Boundary terms in a cluster bound for the Hubbard model with exchange on the strained honeycomb lattice at n = 1

Spin-½ electrons move on an infinite two-dimensional lattice with sites A and B in each cell. Each cell's bonds, with the far end's cell offset in brackets, are of two types:
  α (zigzag chains): B–A(1,0), B–A(0,1), with t = 1, J = 2
  β (between chains): A–B, with t = 2, J = 8
Each site has three bonds.

  H = Σ_bonds [−t T_ij + J S_i·S_j] + Σ_sites (U/2) q_i²,

with T_ij = Σ_σ (c†_iσ c_jσ + h.c.), q_i = n_i − 1 and S_i the spin at i. Here U = 5. There is n = 1 electron per site, and e is the ground-state energy per site.

Take the cluster A01 B01 B10 A11, with sites numbered 1 to 4 in that order. Sites are named by position, so B10 is site B of cell (1,0). Which equalities between the means of equivalent operators raise its lower bound on e most, starting from equal weights?

Bounds are rounded outwards (lower ones down, upper ones up). Gaps and percentages come from the printed numbers.

Averaging a ground state over the lattice's symmetries keeps its energy and gives equivalent terms equal means. All sites are equivalent. So if a cluster operator h has the same total coefficient, for each type of term, as one cell of H, then 2e = ⟨h⟩, which is at least the lowest level λ of h over all sectors of particle number and Sᶻ. Particle–hole symmetry makes a chemical potential unnecessary. A cluster's means refer to the lowest state of h, or to a mixture if there are several. The cluster has the bonds α 24 34, β 12. Equal weights give
  h = −(T_24 + T_34) − 2 T_12 + 1.25(q_1² + q_2² + q_3² + q_4²) + 2(S_2·S_4 + S_3·S_4) + 8 S_1·S_2,
and e ≥ −5.0405. The largest sector has 36 states. Some of the means that should agree are (uncertified)
  q_1² 0.135, q_2² 0.142, q_3² 0.144, q_4² 0.151;
  T_24 0.237, T_34 1.389;
  S_2·S_4 −0.060, S_3·S_4 −0.629.

Upper bounds come from trial states. Uncorrelated sites, filled at random so as to minimize just the on-site terms, have energy 0. A Hartree–Fock state (local spins up to 0.32, hardly any net spin) gives e ≤ −2.4402. Separate strips holding 8/9 of the bonds, in matrix-product states of bond dimension 120, give e ≤ −3.7354. A gap is the distance from a lower bound to −3.7354, relative to the energy 3.7354 gained over the uncorrelated sites.

If operators F and G are equivalent in the lattice, a multiple of F − G may be added to h, and the best one forces ⟨F⟩ = ⟨G⟩. We write P_ij = c†_i↑ c†_i↓ c_j↓ c_j↑ + h.c., X_ij = Σ_σ (c†_iσ c_jσ + h.c.)(n_i,−σ − ½) and Y_ij = Σ_σ (c†_iσ c_jσ + h.c.)(n_i,−σ − n_j,−σ)². For the five types of operator whose means disagree most, among simple ones on up to three orbitals, imposing just the most violated relation gives
  Y_34 − Y_24, with mean 1.199: e ≥ −4.7782;
  T_34 − T_24, with mean 1.152: e ≥ −4.7951;
  S_2·S_4 − S_3·S_4, with mean 0.569: e ≥ −4.3278;
  q_2² T_34 − q_3² T_24, with mean 0.160: e ≥ −4.9515;
  P_34 − P_24, with mean 0.133: e ≥ −4.8918.
Each step below makes such trials and keeps the best, reoptimizing all coefficients. An arrow is a translation, and ~ another symmetry.
step | F | G | their sites | ⟨F⟩, ⟨G⟩ before | both after | lower bound | its rise as a share of the starting gap
1 | S_2·S_4 | S_3·S_4 | B01 A11 ~ B10 A11 | −0.060, −0.629 | −0.221 | −4.3278 | 55%
2 | Y_34 | Y_24 | B10 A11 ~ B01 A11 | 0.991, 0.336 | 0.527 | −4.2348 | 7.1%
3 | q_2² | q_3² | B01 → B10 | 0.151, 0.041 | 0.139 | −4.1917 | 3.3%
4 | q_2² | q_1² | B01 ~ A01 | 0.139, 0.104 | 0.132 | −4.1532 | 2.9%
5 | q_3² | q_4² | B10 ~ A11 | 0.132, 0.096 | 0.129 | −4.1477 | 0.4%
6 | T_34 | T_24 | B10 A11 ~ B01 A11 | 0.622, 0.543 | 0.624 | −4.1284 | 1.5%
7 | X_23 | X_32 | B01 B10 ~ B10 B01 | 0.016, −0.00009 | 0.010 | −4.1277 | 0.1%

At step 4 the largest mismatch, 0.047 between T_34 and T_24, would have gained 0.0056, against 0.0385 for the one kept. Steps 2 and 7 bring in operators that h did not contain. Rounded to three decimals, the final certificate adds to h
  2.008(S_2·S_4 − S_3·S_4) + 0.033(Y_34 − Y_24) + 2.768(q_2² − q_3²) + 3.334(q_2² − q_1²) + 1.538(q_3² − q_4²) + 0.949(T_34 − T_24) + 0.183(X_23 − X_32).
With 0, 1, 2, … electrons the lowest levels are about 5.00, −3.19, −8.17, −8.255, −8.256, −8.255, −8.17, −3.19, 5.00. The proved minimum gives e ≥ −8.2558/2 = −4.1279. A separate certificate, not shown, has less rounded coefficients, and its own minimum over all particle numbers gives −4.1277.

Optimizing the weights of H's terms imposes 5 relations and gives −4.1285. Whole families add to that:
family | more relations | lower bound | share of that gap closed
+ X_ij | 1 | −4.1278 | 0.2%
+ the families on up to two orbitals together | 5 | −4.1276 | 0.2%
+ the families on up to three orbitals together | 7 | −4.1274 | 0.3%
The single family's largest mismatch at the optimized weights is X_23 0.017 against X_32 0.0002.
The families q_i² q_j², Y_ij, q_k² T_ij, q_i q_j, P_ij and q_k² S_i·S_j, with six relations in all, gain next to nothing alone and have no row. The last row took <0.1 s from a warm start, and the seven chosen relations reach 99.97% of its gain over their starting point.

The gap 0.3920 of the best bound splits among the terms of H by the difference of their uncertified means:
term | coefficient per site | mean in the bound | in the best trial state | part of the gap
q_i² | 2.5 | 0.1208 | 0.0990 | −0.055
T_ij on α bonds | −1 | 0.6202 | 0.1122 | 0.508
S_i·S_j on α bonds | 2 | −0.2324 | −0.0338 | 0.397
T_ij on β bonds | −1 | 1.0830 | 1.1533 | −0.070
S_i·S_j on β bonds | 4 | −0.5654 | −0.6625 | −0.388

Result: −4.1274 ≤ e ≤ −3.7354, a gap of 10%. The lower bound comes from adding the families on up to three orbitals together, by a separate certificate that is not shown. The best mean-field energy found, −2.4402, is too high by 1.2952 to 1.6872.